The kinetic energy of 1,4-azaborine from energy bounds alone

1,4-Azaborine, C₄H₆BN, is the planar ring NH–CH–CH–BH–CH–CH, numbered 1 to 6 in that order. The ring atoms lie on a circle in the yz plane, with z pointing from its centre to N1 and numbers increasing from +z towards +y, and outside bonds are radial. Its bonds, and their symmetric copies, are N1–C2 = 1.36, C2–C3 = 1.37, C3–B4 = 1.53, N–H = 1.01, C–H = 1.09 and B–H = 1.19 Å. Ĥ is the Coulomb Hamiltonian of 6 π electrons (36 more are frozen) in 6 orbitals: π₁² π₂² π₃² of Hartree–Fock (RHF) in cc-pVDZ, and the 3 virtual π combinations closest to the STO-3G space. Its rounded integrals define a finite-basis problem, not the continuum one. Energies are in mEh, with totals counted from E(RHF) = −234.116 Eh. The Fock levels are π₁ −572 (58% on N1), π₂ −350 (28% each on C2 and C6), π₃ −321 (27% each on C3 and C5), π₄ 222 (44% on B4), π₅ 265 (28% each on C3 and C5) and π₆ 465 (37% on B4). Percentages are uncertified weights of orbitals on atoms and, below, of vectors in excitations i → a of the RHF determinant (only the largest are listed).

ψ is the lowest of 95 ¹A₁ states (in C₂v), and A is the kinetic energy, ½Σp² over the 6 active electrons (in Eh). Operators are projected on these states. Enclose ⟨A⟩ in ψ from the concavity of the lowest energy of Ĥ + λA, using a sharp floor under the second level and these trial states, found anew at each λ in fixed orbitals: configuration interaction truncated by excitation rank. Bounds are rounded outwards. Widths are taken from the printed bounds; other table entries, intermediate steps and diagnostics use unrounded values.

As exceptions, the worked example's bounds on ⟨A⟩, its δ, each λ* and ratios quoted in the text come from the printed numbers. The Ritz bound U is rounded up, and Temple's L down.

Shell by shell, RHF gives 2×1.259 (π₁) + 2×1.037 (π₂) + 2×1.086 (π₃) ≈ 6.76. A's spectrum lies between A₋ = 6.04 and A₊ = 12.59. With ψ as a trial state, the lowest ¹A₁ level of Ĥ + λ(A − 6.76) obeys E₀(λ) ≤ E₀(0) + λ(⟨A⟩ − 6.76). So ⟨A⟩ is enclosed by a Ritz bound U ≥ E₀(0) and Temple's L = E − σ²/(β − E) ≤ E₀(±λ), where E and σ are a trial state's mean energy and spread. β is the second level (at λ = 0, 73% π₃ → π₄) rounded down, and is proved by an untimed Cholesky factorization after lifting the lowest state. λ is in mEh per Eh.

CISDT (64 functions) has U = −47.69. At λ = 100, L = −49.415 − 36.619²/(334 + 49.415) ≈ −52.92, so ⟨A⟩ ≥ 6.76 + (−52.92 + 47.69)/100 ≈ 6.70. At λ = −50, L = −56.292 − 47.646²/(186 + 56.292) ≈ −65.67, so ⟨A⟩ ≤ 6.76 + (−47.69 + 65.67)/50 ≈ 7.12.
λ | E | σ | β | L | ⟨A⟩
−200 | −155.82 | 86.8 | −85 | −262.29 | ≤ 7.84
−100 | −74.60 | 54.9 | 123 | −89.84 | ≤ 7.19
−50 | −56.29 | 47.6 | 186 | −65.67 | ≤ 7.12
−20 | −50.17 | 44.8 | 219 | −57.62 | ≤ 7.26
−10 | −48.79 | 43.9 | 230 | −55.72 | ≤ 7.57
0 | −47.69 | 43.2 | 240 | −54.17 | –
20 | −46.31 | 41.7 | 260 | −51.99 | ≥ 6.54
50 | −46.01 | 39.7 | 289 | −50.72 | ≥ 6.69
100 | −49.41 | 36.6 | 334 | −52.92 | ≥ 6.70
200 | −67.19 | 31.0 | 410 | −69.20 | ≥ 6.65
500 | −172.08 | 20.8 | 551 | −172.68 | ≥ 6.51

Summed over excited states, the uncertified curvature −E₀″(0) is χ = 2×0.464²/289 (73% π₃ → π₄) + 2×0.287²/394 (44% π₂ → π₅) + 2×0.198²/694 (18% π₃² → π₄²) + 2×0.367²/815 (30% π₂ π₃ → π₄ π₅) + … ≈ 0.00281. If the uncertainty δ = U − L(0) = 6.48 and χ stayed constant, ±λ would give a width of 2δ/λ + χλ, which is least, 0.38, at λ* = √(12.96/0.00281) ≈ 68. Of the actual 0.42, rounding aside, about 47% comes from curvature, 45% from the errors of L and the rest from the error of U. Upper bounds E cannot replace L: doing so at λ = ±2 would claim [6.8527, 6.8581], and miss the true 6.8624.

For each trial space, trying round λ in a range set by λ*, the excitation gap and A's spread, and with the width in units of 0.0991, the distance from RHF's 6.7633 to the uncertified true 6.8624:
trial | dimension | ms each | δ | λ* | best λ tried | lower | upper | width
RHF | 1 | <0.1 | 170 | 350 | 500, −100 | 6.1 | 10.6 | 45
CISD | 31 | 0.2 | 8.7 | 79 | 100, −50 | 6.67 | 7.19 | 5.2
CISDT | 64 | 0.2 | 6.5 | 68 | 100, −50 | 6.70 | 7.12 | 4.2
CISDTQ | 89 | 0.4 | 0.042 | 5.5 | ±5 | 6.846 | 6.878 | 0.32
CISDTQ5 | 94 | 0.4 | 0.020 | 3.8 | ±5 | 6.851 | 6.874 | 0.23

From CISDT to CISDTQ5, δ shrinks 320-fold and the width 18-fold. The RHF value, 6.7633, is first excluded by CISDTQ, and CISDTQ5 proves that correlation in this space raises ⟨A⟩ by 0.087 to 0.111 Eh. Of the uncertified shift, 0.099, changes of occupation (chiefly π₂ −0.058, π₃ −0.040, π₄ +0.036, π₅ +0.060 and π₆ +0.020) supply 0.102. The other −0.003 is off-diagonal, A_pq times the density matrix, with its largest terms from π₄–π₆ (2×0.411×0.0160 ≈ 0.013), π₁–π₄ (2×0.213×(−0.0273) ≈ −0.012) and π₃–π₄ (2×0.394×(−0.0110) ≈ −0.0087).